24 + 1 unequal charges on the sphere S² with the Yukawa repulsion exp(−2r)/r

25 classical particles lie on the unit sphere in ℝ³: 24 of kind A with charge q = 1 and 1 of kind B with charge q = 10. A pair at chord distance r has the energy qq′ times exp(−2r)/r. Enclose the lowest total energy E₀.

Bounds are rounded outwards (lower ones down, upper ones up). Unless stated otherwise, gaps come from the printed bounds.

Write exp(−2r)/r as f(t), with t = x·y = 1 − r²/2. The zonal polynomials of S² are P₁ = t, P₂ = (3t² − 1)/2, P₃ = (5t³ − 3t)/2, P₄ = (35t⁴ − 30t² + 3)/8, … By the addition theorem, Σ_ij z_i z_j P_k(t_ij) ≥ 0 for any weights z.

First take z = q. Then any h = Σ c_k P_k ≤ f with c₁, c₂, … ≥ 0 gives E₀ ≥ [1156c₀ − 124h(1)]/2, as Σq = 34 and Σq² = 124. That is the Delsarte–Yudin problem for M = 289/31 ≈ 9.323 equal particles. If their low multipoles vanished, a particle's partners would have Σ t^j = M⟨t^j⟩ − 1, with the uniform average ⟨t^j⟩, that is −1, 2.1075, −1, 0.8645, −1, … The best h of degree m touches f at the nodes t of their Gauss or Radau rule, with weights w, and proves 62 Σ w f. The table uses the unrounded t and w.
m | t (w) | f(t) | lower bound
1 | −0.120 (8.32) | 0.03348 | 17.2
2 | −1 (1.96), 0.151 (6.36) | 0.009158, 0.05668 | 23.4
3 | −0.681 (3.59), 0.305 (4.73) | 0.01393, 0.08034 | 26.6
4 | −1 (0.25), −0.637 (3.45), 0.314 (4.62) | 0.009158, 0.01483, 0.08206 | 26.8

A single h touches f at the same t for all pairs, whatever their charges. Instead give pairs of the kinds a and b their own h_ab = c_ab + Σ G_k[a, b] P_k ≤ f. If the matrices G_k are positive semidefinite, each multipole term T_k = ½ Σ_ij q_i q_j G_k[a_i, a_j] P_k(t_ij) is nonnegative, and E is a constant plus Σ_pairs qq′(f − h_ab) + Σ T_k. A certificate of degree 4, checked in interval arithmetic, is
h_AA = 0.11155 + 0.2277 P₁ + 0.2011 P₂ + 0.1322 P₃ + 0.0564 P₄
h_AB = 0.07608 + 0.1186 P₁ + 0.0704 P₂ + 0.0218 P₃ + 0.0006 P₄
The lone B has no pair of its own, and G_k[B, B] = 0.0618, 0.0247, 0.0036, 0.0001. The G_k pass an exact positivity test, with determinants 5.9×10⁻⁶, 1.1×10⁻⁵, 6.8×10⁻⁷, 5.3×10⁻⁶. The constant is qq′c_ab for each pair, less ½q² Σ_k G_k[a, a] for each particle:
E₀ ≥ 276 × 0.11155 + 240 × 0.07608 − 12 × 0.6174 − 50 × 0.0902 = 37.1282.

Semidefinite programs give the best certificates. The middle columns are the dual optimum's nearest shell with at least 0.05 partners, as t (partners), and are uncertified.
degree | A around A | A around B | lower bound | seconds
1 | 0.013 (23) | −0.233 (24) | 18.4 | 0.07
2 | 0.334 (17.53) | −0.019 (18.59) | 26.7 | 0.1
4 | 0.64 (9.4) | 0.158 (13.76) | 37.15 | 0.2
6 | 0.738 (6.06) | 0.313 (9.33) | 40.956 | 0.2
8 | 0.761 (5.14) | 0.357 (8.16) | 41.645 | 0.2
13 | 0.762 (5.08) | 0.355 (8.21) | 41.661 | 0.5
22 | 0.763 (5.05) | 0.355 (8.21) | 41.669 | 1.0

The best of 800 numerical descents (point group Cs) has its nearest pairs in these ranges (up to four in a row).
pairs | t (partners) | energy of all such pairs
A around A | 0.81 to 0.68 (5), 0.57 (0.17), 0.47 to 0.02 (7.25), −0.12 to −0.53 (6.33) | 31.0091
A around B | 0.39 to 0.33 (8), −0.16 to −0.19 (3), −0.25 to −0.27 (6), −0.74 to −0.79 (6) | 10.8184
So 41.669 ≤ E₀ ≤ 41.828. Relative to the upper bound, the gap is 36% with a single h of degree 4, and with matrices 56% at degree 1, 36% at 2, 11% at 4, 2.1% at 6, 0.44% at 8, 0.40% at 13 and 0.38% at 22.

From unrounded values, the last gap comes from f − h on AA pairs (48%), T₁₂ (11%), T₁₁ (7%), T₇ (7%) and other terms, each no larger (27% in all). In the degree-22 certificate, the top eigenvectors of G₁, G₂, …, times the charges, weight a B 4.74, 3.03, 1.27, −0.24, −1.15, −1.3, −0.62, 1.27 times as much as an A, against the charge ratio 10.